32 electrons in a two-dimensional parabolic dot

N = 32 electrons have H = Σ½(pᵢ² + rᵢ²) + ΣV(rᵢⱼ) on ℝ², in oscillator units, with V = 0.25/r for each of 496 pair distances r. The ratio of the oscillator length to the effective Bohr radius is thus 0.25. E is the ground-state energy.

Bounds are rounded outwards (lower ones down, upper ones up), and the constants in the tangent and Onsager bounds in the safe direction. Gaps come from the printed numbers.

Filling shells gives 2 × 1 + 4 × 2 + 6 × 3 + 8 × 4 + 10 × 5 + 2 × 6 = 122 for V = 0, of which 121 is internal. Keeping fractions x of the internal kinetic energy and y of the trap leaves 121√(xy).

Tangent: convexity in r² gives 1/r ≥ 3/(2 × 3.05) − r²/(2 × 3.05³). Over 496 pairs that uses 32 × 0.25/3.05³ ≤ 0.28197 of the trap, so E ≥ 1 + 121√0.71803 + 186/3.05, at least 164.51.

Pairs: give them 0.02 of the kinetic energy and 0.3 of the trap, as 0.04p²/32 + 0.3r²/64 + 0.25/r each. Its levels are certified to be at least 0.1297 if even and 0.1298 if odd, and the Young diagram [2¹⁶] allows the most even pairs, (496 − 224)/2 = 136. So E ≥ 1 + 121√(0.98 × 0.7) + 136 × 0.1297 + 360 × 0.1298 ≥ 165.58. Giving them everything, as Hall and Post do, yields 126.35.

Onsager: centre a countercharge 32 on the centre of mass, ρ = 0, with surface density ∝ √(3.85² − ρ²). In the plane its potential is at least 24π(1 − ρ²/29.645)/3.85, and its self-energy is 307.2π/3.85. Spreading each electron on a sphere of radius 3.85/√96 costs at most √96/3.85. As field energy is positive, ΣV + 0.33031 × ½Σρᵢ² ≥ 0.25 × (376.011 − 81.438) up to rounding, so E ≥ 1 + 121√0.66969 + 73.643, at least 173.66.

From above, average the C(12, 2) determinants of least quanta at internal frequency Ω. By relative quanta q, with 1/r in units of √(πΩ/2):
q | pairs | ⟨1/r⟩ | product
0 | 35.166 | 1 | 35.166
1 | 134.573 | 1/2 | 67.287
2 | 46.369 | 1/2 | 23.185
3 | 123.055 | 3/8 | 46.146
4 | 33.500 | 3/8 | 12.563
5 | 73.425 | 5/16 | 22.945
6 | 16.250 | 5/16 | 5.078
7 | 27.055 | 35/128 | 7.398
8 | 3.993 | 35/128 | 1.092
9 | 2.573 | 63/256 | 0.633
10 | 0.041 | 63/256 | 0.010
The sum is 221.503, so the energy is 1 + 60.5(Ω + 1/Ω) + 69.403√Ω, and Ω = 0.78 gives E ≤ 187.05.

Relative to the shift 187.05 − 122, the gaps are 35% for the tangent, 33% for pairs and 21% for Onsager, so 173.66 ≤ E ≤ 187.05.

For other N:
N | free | tangent point | tangent bound | radius | Onsager | Ω | upper
16 | 44 | 2.55 | 56.10 | 3.35 | 56.95 | 0.82 | 62.38
31 | 116 | 3 | 156.22 | 3.8 | 164.64 | 0.78 | 177.50
33 | 128 | 3.05 | 172.87 | 3.85 | 182.77 | 0.78 | 196.71
64 | 344 | 3.65 | 489.08 | 4.55 | 536.07 | 0.74 | 568.36